Anticommuting sets for the Majorana–Hubbard model on a graph of six sites and six bonds

The γᵢ are Hermitian, with γᵢγⱼ + γⱼγᵢ = 2δᵢⱼ, and act on 8 states, of both fermion parities. A string is a Hermitian product such as iγ₁γ₂, and squares to 1. Enclose the lowest eigenvalue E₀ of
  (a) H = 3iγ₁γ₂ + 3iγ₂γ₃ + 3iγ₃γ₄ + 2iγ₄γ₅ + 2iγ₄γ₆ − iγ₅γ₆ − 2γ₃γ₄γ₅γ₆
  (b) H = 3iγ₁γ₂ + iγ₂γ₃ + iγ₃γ₄ + iγ₄γ₅ + iγ₄γ₆ + iγ₅γ₆ − 2γ₂γ₃γ₄γ₆

Bounds are rounded outwards (lower ones down, upper ones up). Percentages come from the rounded numbers as printed.

(a) Giving each term its own lowest eigenvalue, E₀ ≥ −16. These terms anticommute:
  iγ₁γ₂ with iγ₂γ₃
  iγ₂γ₃ with iγ₃γ₄, γ₃γ₄γ₅γ₆
  iγ₃γ₄ with iγ₄γ₅, iγ₄γ₆
  iγ₄γ₅ with iγ₄γ₆, iγ₅γ₆
  iγ₄γ₆ with iγ₅γ₆
A sum Σ aP of mutually anticommuting strings squares to Σ a², so it is at least −√(Σ a²). Splitting the terms into such groups,
  3iγ₁γ₂ + 3iγ₂γ₃ ≥ −√(9 + 9) = −3√2
  3iγ₃γ₄ + 2iγ₄γ₅ + 2iγ₄γ₆ ≥ −√(9 + 4 + 4) = −√17
  −iγ₅γ₆ − 2γ₃γ₄γ₅γ₆ ≥ −3 (term by term)
and E₀ ≥ −3 − 3√2 − √17 ≥ −11.3658.

Putting a = ⟨P⟩ gives Σ⟨P⟩² ≤ 1 on any such set. These inequalities can be added with weights, even where the sets overlap. The weighted sets
  3 × {iγ₁γ₂, iγ₂γ₃}
  3 × {iγ₃γ₄, iγ₄γ₅, iγ₄γ₆}
  1 × {iγ₄γ₅, iγ₄γ₆, iγ₅γ₆}
  2 × {iγ₂γ₃, γ₃γ₄γ₅γ₆}
add up to 3⟨iγ₁γ₂⟩² + 5⟨iγ₂γ₃⟩² + 3⟨iγ₃γ₄⟩² + 4⟨iγ₄γ₅⟩² + 4⟨iγ₄γ₆⟩² + ⟨iγ₅γ₆⟩² + 2⟨γ₃γ₄γ₅γ₆⟩² ≤ 9. By Cauchy–Schwarz, with each squared coupling divided by its coefficient in that sum,
  ⟨H⟩² ≤ 9·(9/3 + 9/5 + 9/3 + 4/4 + 4/4 + 1 + 4/2) = 576/5,
so E₀ ≥ −24√5/5 ≥ −10.7332.

For an upper bound, start from the state with iγ₁γ₂ = iγ₃γ₅ = iγ₄γ₆ = −1. With c = cos θ and s = sin θ, U = exp(iθG/2) has U†PU = cP + i·sPG if P anticommutes with G. Apply U in turn for
  G = iγ₃γ₆, c₁ = 3/5, s₁ = 4/5
  G = iγ₁γ₃, c₂ = 12/13, s₂ = −5/13
  G = iγ₅γ₆, c₃ = 21/29, s₃ = −20/29
Only products of the fixed strings have nonzero means in the starting state, so ⟨iγ₁γ₂⟩ = −c₂ = −12/13, ⟨iγ₂γ₃⟩ = s₂ = −5/13, ⟨iγ₃γ₄⟩ = −s₁c₂ = −48/65, ⟨iγ₄γ₅⟩ = c₁s₃ = −12/29, ⟨iγ₄γ₆⟩ = −c₁c₃ = −63/145, ⟨iγ₅γ₆⟩ = s₁ = 4/5, ⟨γ₃γ₄γ₅γ₆⟩ = c₂ = 12/13. This gives ⟨H⟩ = 3·(−12/13) + 3·(−5/13) + 3·(−48/65) + 2·(−12/29) + 2·(−63/145) − 4/5 − 2·(12/13) ≤ −10.4811.

Hence −10.7332 ≤ E₀ ≤ −10.4811, a gap of 2.4% of the trial energy's depth below the spectrum's mean (at 0). Numerically (uncertified) E₀ ≈ −10.5115, so the lower bound has 88% of the slack. In the numerical ground state the sets have Σ⟨P⟩² ≈ 0.99, 0.93, 0.99, 0.99. Equality in the bound would need, among other things, ⟨iγ₂γ₃⟩ ≈ −0.50, ⟨iγ₃γ₄⟩ ≈ −0.84 and ⟨iγ₅γ₆⟩ ≈ 0.84, where that state has −0.39, −0.75 and 0.79.

(b) Term by term, E₀ ≥ −10. These terms anticommute:
  iγ₁γ₂ with iγ₂γ₃, γ₂γ₃γ₄γ₆
  iγ₂γ₃ with iγ₃γ₄
  iγ₃γ₄ with iγ₄γ₅, iγ₄γ₆
  iγ₄γ₅ with iγ₄γ₆, iγ₅γ₆, γ₂γ₃γ₄γ₆
  iγ₄γ₆ with iγ₅γ₆
  iγ₅γ₆ with γ₂γ₃γ₄γ₆
Grouping the terms,
  3iγ₁γ₂ − 2γ₂γ₃γ₄γ₆ ≥ −√(9 + 4) = −√13
  iγ₂γ₃ + iγ₃γ₄ ≥ −√(1 + 1) = −√2
  iγ₄γ₅ + iγ₄γ₆ + iγ₅γ₆ ≥ −√(1 + 1 + 1) = −√3
and E₀ ≥ −√2 − √3 − √13 ≥ −6.7519.

The weighted sets
  5 × {iγ₁γ₂, iγ₂γ₃}
  4 × {iγ₃γ₄, iγ₄γ₅, iγ₄γ₆}
  6 × {iγ₁γ₂, γ₂γ₃γ₄γ₆}
  1 × {iγ₄γ₅, iγ₄γ₆, iγ₅γ₆}
  3 × {iγ₄γ₅, iγ₅γ₆, γ₂γ₃γ₄γ₆}
add up to 11⟨iγ₁γ₂⟩² + 5⟨iγ₂γ₃⟩² + 4⟨iγ₃γ₄⟩² + 8⟨iγ₄γ₅⟩² + 5⟨iγ₄γ₆⟩² + 4⟨iγ₅γ₆⟩² + 9⟨γ₂γ₃γ₄γ₆⟩² ≤ 19. By Cauchy–Schwarz,
  ⟨H⟩² ≤ 19·(9/11 + 1/5 + 1/4 + 1/8 + 1/5 + 1/4 + 4/9) = 172121/3960,
so E₀ ≥ −6.5928.

For an upper bound, start from the state with iγ₁γ₂ = iγ₃γ₄ = iγ₅γ₆ = −1. Apply U in turn for
  G = γ₁γ₃γ₄γ₆, c₁ = 15/17, s₁ = 8/17
  G = iγ₄γ₆, c₂ = 15/17, s₂ = 8/17
  G = iγ₄γ₅, c₃ = 24/25, s₃ = −7/25
Then ⟨iγ₁γ₂⟩ = −c₁ = −15/17, ⟨iγ₂γ₃⟩ = 0, ⟨iγ₃γ₄⟩ = −c₂c₃ = −72/85, ⟨iγ₄γ₅⟩ = −c₁s₂ = −120/289, ⟨iγ₄γ₆⟩ = c₁c₂s₃ = −63/289, ⟨iγ₅γ₆⟩ = −c₁c₂c₃ = −216/289, ⟨γ₂γ₃γ₄γ₆⟩ = s₁c₃ = 192/425. This gives ⟨H⟩ = 3·(−15/17) − 72/85 − 120/289 − 63/289 − 216/289 − 2·(192/425) ≤ −5.7782.

Hence −6.5928 ≤ E₀ ≤ −5.7782, a gap of 14% of the trial energy's depth below the spectrum's mean (at 0). Numerically E₀ ≈ −5.8272, so the lower bound has 94% of the slack. In the ground state the sets have Σ⟨P⟩² ≈ 0.85, 0.96, 0.97, 0.85, 0.92. Equality in the bound would need, among other things, ⟨γ₂γ₃γ₄γ₆⟩ ≈ 0.64, ⟨iγ₂γ₃⟩ ≈ −0.58 and ⟨iγ₄γ₆⟩ ≈ −0.58, where that state has 0.35, −0.07 and −0.23.